The saturation field of the extended Hubbard model on a two-dimensional net with 12-rings and three sites per cell

Spin-½ electrons move on an infinite two-dimensional lattice with sites A, B and C in each cell. Each cell's bonds, with the far end's cell offset in brackets, are of two types:
  α: A–B, A–C
  β: B–B(0,1), C–C(1,1)
Coordination numbers are 2 for A, and 3 for B and C.

  H = Σ_bonds [−t T_ij + V q_i q_j] + Σ_sites (U/2) q_i²,

with T_ij = Σ_σ (c†_iσ c_jσ + h.c.) and q_i = n_i − 1. Here t = 1, V = 1 and U = 5. There is n = 1 electron per site. A field adds −ω times the total Sᶻ. What is the least ω = ω_c at which the state with all spins up is a ground state?

Bounds are rounded outwards (lower ones down, upper ones up), and Lanczos's values of Δ up. Percentages come from the printed bounds.

A lower bound on ω_c. The polarized state cannot hop, and is an eigenstate of H with energy 0 per site. If one flipped spin changes H by Δ, a dilute gas of them wins for ω < −Δ. Apply −S⁻_A + 2 S⁻_B + 2 S⁻_C, summed over the cells R with phase exp(ik·R) at k = (0, π). Lanczos's recursion from this state has the diagonal elements 0, 4, 4050/811, ≈4.9966, ≈4.9897 and squared couplings 100/9, 1622/225, ≈6.9192, ≈6.7883. Numbers marked ≈ are rounded from exact fractions, which the later steps use. Two vectors give Δ = 2 − √(4 + 100/9) ≤ −1.8873, and further ones −2.1576, −2.2020 and −2.2098.
A larger basis has every configuration, up to translation, that H reaches in a few steps from a flip within one site. With 157 of them, the lowest Δ is about −1.315 at k = (0, 0), −1.685 at (0, π/2), −2.211 at (0, π), −1.591 at (π/2, 0), −1.850 at (2π/3, −2π/3), −1.939 at (2π/3, 2π/3) and −2.139 at (π, 0). At k = (0, π) the proved bounds are:
steps | configurations | ω_c is at least
1 | 11 | 1.8888
2 | 25 | 2.1582
3 | 49 | 2.2023
4 | 89 | 2.2100
6 | 261 | 2.2118
Going on to 789 configurations adds nothing at this precision.
The flip can also fall apart. A hole at k = (0, π) changes H by at most −0.2320, and a distant down electron at k = (0, 0) by at most −0.2320, so ω_c ≥ 0.464, which is no better.

An upper bound. Spread the terms of one cell of H − ωSᶻ over equivalent places in a cluster operator h, or in several (I, II, …). The whole is then a positive sum of symmetric copies of these, so if all spins up is lowest in each, it is an exact ground state. The table has the least ω for which this was proved, with each type of term's total shared equally and with the shares optimized. In equal sharing, each of several clusters counts once for every symmetric copy that it has per cell. The equivalent sites are B ~ C. Sites are named by position, so B10 is site B of cell (1,0).
row | sites | bonds | equal weights | optimized | excess over 2.2118 | seconds
(a) | A00 B00; B00 B01 | 1α; 1β | 5.083 | 4.374 | 98% | <0.1
(b) | A00 B00 B01 | 1α 1β | 3.958 | 3.630 | 64% | <0.1
(c) | A00 B00 C00 B01 | 2α 1β | 5.359 | 3.338 | 51% | 0.2
(d) | B00 A01 B01 B02 | 1α 2β | 4.736 | 3.022 | 37% | 0.1
(e) | A00 B00 C00 A01 B01 | 3α 1β | 5.472 | 3.259 | 47% | 0.3
(f) | B00 A01 B01 C01 B02 | 2α 2β | 4.506 | 2.742 | 24% | 0.3
(g) | A00 B00 C00 A01 B01 C01 | 4α 1β | 7.769 | 3.244 | 47% | 0.6
(h) | B00 A01 B01 A02 B02 B03 | 2α 3β | 4.009 | 2.711 | 23% | 0.6
(i) | A00 B00 C00 A01 B01 C01 C11 | 4α 2β | 4.381 | 3.230 | 46% | 3
(j) | B00 A01 B01 C01 A02 B02 B03 | 3α 3β | 4.179 | 2.524 | 14% | 5

Row (a), with sites numbered from 1 as listed, has bonds α 12 in I and β 12 in II. At ω = 4.38, take
  h on I = −2 T_12 + 2.5 q_1² + 0.428 q_2² + 2 q_1 q_2 − 4.38 Sᶻ_1 − 2.92 Sᶻ_2.
  h on II = −2 T_12 + 4.572(q_1² + q_2²)/2 + 2 q_1 q_2 − 5.84(Sᶻ_1 + Sᶻ_2)/2.
All spins up has −3.65 and −2.92. With Sᶻ lower by ½, 1, 3/2, … the lowest levels exceed that by about 0.85, 0.005, 4.83, 7.30 on I; 1.75, 0.004, 4.67, 5.84 on II. So ω_c ≤ 4.38. The table's 4.374 has a separate certificate, not shown, with less rounded coefficients.

Row (b) has bonds α 12, β 23. At ω = 3.63, take
  h = −2 T_12 − 2 T_23 + 2.5 q_1² + 4.967 q_2² + 0.033 q_3² + 2 q_1 q_2 + 2 q_2 q_3 − 3.63 Sᶻ_1 − 4.389 Sᶻ_2 − 2.871 Sᶻ_3.
All spins up has −5.445. The levels exceed that by about 0.72, 0.0001, 2.17, 3.25, 8.46, 10.89. So ω_c ≤ 3.63.

Row (f) has bonds α 23 24, β 13 35. At ω = 2.75, take
  h = −0.894 T_23 − 1.106 T_24 − 2(T_13 + T_35)/2 + 2.5 q_2² + 1.079(q_1² + q_5²)/2 + 3.982 q_3² − 0.061 q_4² + 3.151 q_2 q_3 − 1.151 q_2 q_4 + 2(q_1 q_3 + q_3 q_5)/2 − 2.75 Sᶻ_2 − 2.031(Sᶻ_1 + Sᶻ_5)/2 − 2.67 Sᶻ_3 − 0.799 Sᶻ_4.
All spins up has −4.125. The levels exceed that by about 0.002, 0.004, 0.05, 0.25, 0.93, 1.11, 2.96, 3.99, 7.13, 8.25. So ω_c ≤ 2.75. The table's 2.742 has a separate certificate.

Row (h) has bonds α 23 45, β 13 35 56. At ω = 2.72, take
  h = −2(T_23 + T_45)/2 − 0.504(T_13 + T_56)/2 − 1.496 T_35 + 2.5(q_2² + q_4²)/2 + 0.017(q_1² + q_6²)/2 + 4.983(q_3² + q_5²)/2 + 2(q_2 q_3 + q_4 q_5)/2 + 2.393(q_1 q_3 + q_5 q_6)/2 − 0.393 q_3 q_5 − 2.72(Sᶻ_2 + Sᶻ_4)/2 − 0.47(Sᶻ_1 + Sᶻ_6)/2 − 4.97(Sᶻ_3 + Sᶻ_5)/2.
All spins up has −4.08. The levels exceed that by about 0.09, 0.005, 0.05, 0.12, 0.36, 0.55, 1.17, 1.36, 3.35, 3.74, 7.19, 8.16. So ω_c ≤ 2.72. The table's 2.711 has a separate certificate.

Row (j) is best, and equal weights reach only 3.958. Result: 2.2118 ≤ ω_c ≤ 2.524. So no larger complex can lie more than 0.3122 per flip below the best of the trial states. The upper bound comes from row (j), by a separate certificate that is not shown.